Sturmian bounds for H₇⁶⁺ as a piece of the triangular lattice

Nuclei 1–7, each of charge 1, are fixed in the xy plane at (0,1), (1,0), (1,2), (3,2), (5,0), (5,2) and (6,1), with x in units of 0.5 and y in units of 0.5√3. An electron in ℝ³, at distances r₁, …, r₇ from them, has H = −½Δ − 1/r₁ − … − 1/r₇ in atomic units. We enclose its ground energy E.

Bounds are rounded outwards (lower ones down, upper ones up), and the ratios Mv/v up for E's lower bound and down for its upper one. Gaps and percentages of −E come from the printed bounds.

The point group C₂v makes the sites within {1,7}, {2,5} and {3,6} equivalent. The table gives the distances Rᵢⱼ, the potential of the other charges Zⱼ, and ⟨H⟩ (rounded up) in each nucleus's own 1s orbital. Distances, overlaps and matrices are shown rounded, but used unrounded.
site | to 1 | to 2 | to 3 | to 4 | to 5 | to 6 | to 7 | Σ Zⱼ/Rᵢⱼ | 1s energy
1 | 0 | 1 | 1 | 1.73 | 2.65 | 2.65 | 3 | 3.67 | −3.55
2 | 1 | 0 | 1.73 | 2 | 2 | 2.65 | 2.65 | 3.33 | −3.44
3 | 1 | 1.73 | 0 | 1 | 2.65 | 2 | 2.65 | 3.83 | −3.70
4 | 1.73 | 2 | 1 | 0 | 2 | 1 | 1.73 | 4.15 | −3.95
Site 4 gives E ≤ −3.95, and merging all 7 units of charge gives E ≥ −24.5.

In the inner product of −½Δ + k²/2, k/rᵢ = Σₙ Pᵢₙ/n, where Pᵢₙ projects on the n² Sturmians of shell n about site i (hydrogen orbitals, all with exponent k). So H ≥ −k²/2 exactly when K = Σ ZᵢPᵢₙ/n is at most k (Birman–Schwinger). Past shell N, replacing 1/n by 1/(N+1) raises K and gives a lower bound on E, while replacing it by 0 gives an upper bound. As Σₙ Pᵢₙ = 1, either leaves a finite matrix.

For N = 1, K ≤ 3.5 + ½Σ ZᵢPᵢ₁, and that sum's nonzero eigenvalues are those of Mᵢⱼ = S(Rᵢⱼ)Zⱼ, with the overlap S(R) = (1+kR)e^(−kR). For a positive v, the top one lies between the least and greatest (Mv)ᵢ/vᵢ (Collatz–Wielandt). At k = 4.1, S(1) = 0.085, S(1.73) = 0.0067, S(2) = 0.0025 and the rest are under 0.0005. Here are M, with its columns summed over equivalent sites, and a v:
M | 1,7 | 2,5 | 3,6 | 4 | v | Mv/v
1 | 1.000 | 0.085 | 0.085 | 0.007 | 1 | 1.177
2 | 0.085 | 1.003 | 0.007 | 0.003 | 1 | 1.097
3 | 0.085 | 0.007 | 1.003 | 0.085 | 1 | 1.179
4 | 0.013 | 0.005 | 0.169 | 1 | 1 | 1.188
So K ≤ 3.5 + 1.188/2 ≤ 4.1, and E ≥ −8.405.
For the upper bound, K ≥ Σ ZᵢPᵢ₁. At k = 2, S(1) = 0.406, S(1.73) = 0.140, S(2) = 0.092, S(2.65) = 0.032 and S(3) = 0.017. Here are M, with its columns summed over equivalent sites, and a v:
M | 1,7 | 2,5 | 3,6 | 4 | v | Mv/v
1 | 1.017 | 0.438 | 0.438 | 0.140 | 5 | 2.088
2 | 0.438 | 1.092 | 0.171 | 0.092 | 4 | 2.056
3 | 0.438 | 0.171 | 1.092 | 0.406 | 6 | 2.044
4 | 0.279 | 0.183 | 0.812 | 1 | 7 | 2.000
So K reaches 2.000 ≥ 2, and E ≤ −2.

More shells, with k tuned, give these bounds in interval arithmetic. Only functions invariant under C₂v are needed, as the ground state is positive.
N | functions | tail 7/(N+1) | lower | upper | gap/(−E) | time
1 | 4 | 7/2 | −8.34 | −2.04 | 136% | 20 ms
2 | 15 | 7/3 | −5.52 | −3.09 | 52% | 10 ms
3 | 37 | 7/4 | −4.86 | −3.90 | 21% | 20 ms
4 | 73 | 7/5 | −4.70 | −4.36 | 7.3% | 20 ms
6 | 202 | 1 | −4.647 | −4.591 | 1.2% | 50 ms
8 | 430 | 7/9 | −4.638 | −4.618 | 0.43% | 0.1 s
12 | 1295 | 7/13 | −4.6333 | −4.6278 | 0.12% | 1.4 s
14 | 1988 | 7/15 | −4.6326 | −4.6289 | 0.080% | 3.6 s
From N = 8 to 14 the gap falls like N^−3.0. The upper bound passes site 4's −3.95 by N = 4. An uncertified Ritz calculation in 337 Gaussians gives −4.6311.

A cut only misprices the weight beyond it. Here, uncertified, are the N = 14 trial state's weights ⟨Pᵢₙ⟩ in percent, the Gaussians' ⟨1/rᵢ⟩ = −∂E/∂Zᵢ, and the same derivative of the N = 2 lower bound.
site | n=1 | 2 | 3 | 4 | 5 | 6 | n>6 | ⟨1/rᵢ⟩ | at N=2
1 | 10.3 | 20.8 | 25.5 | 21.1 | 12.9 | 5.2 | 4.2 | 0.720 | 1.20
2 | 5.6 | 15.8 | 27.5 | 27.7 | 14.8 | 4.2 | 4.4 | 0.632 | 1.01
3 | 19.5 | 30.7 | 26.0 | 14.2 | 5.7 | 1.9 | 2.0 | 0.915 | 1.34
4 | 36.2 | 35.8 | 19.8 | 5.5 | 1.3 | 0.6 | 0.8 | 1.17 | 1.48
So ⟨−½Δ⟩ ≈ −4.631 + 2×0.720 + 2×0.632 + 2×0.915 + 1.17 ≈ 1.1. Cutting only some sites from 8 shells to 2 drops the lower bound from −4.638 to −4.912 for {2,5} (5.9% of −E), −4.861 for {1,7} (4.8%), −4.761 for {3,6} (2.7%) and −4.659 for {4} (0.45%).

Multiplying every length by t, at N = 8, with the nuclear repulsion U ≥ 12.91/t:
t | E | gap/(−E) | E + U at least
0.25 | [−11.8597, −11.8512] | 0.072% | 39.7
0.5 | [−7.689, −7.677] | 0.16% | 18.1
0.75 | [−5.758, −5.743] | 0.26% | 11.4
1 | [−4.638, −4.618] | 0.43% | 8.27
1.25 | [−3.904, −3.878] | 0.67% | 6.42
1.5 | [−3.386, −3.353] | 0.98% | 5.22
2 | [−2.703, −2.651] | 2.0% | 3.75
E rises with t (Lieb–Simon), so each row's lower bound holds out to the next, starting from −24.5 at t = 0. That keeps E + U above hydrogen's −0.5 for all t ≤ 2.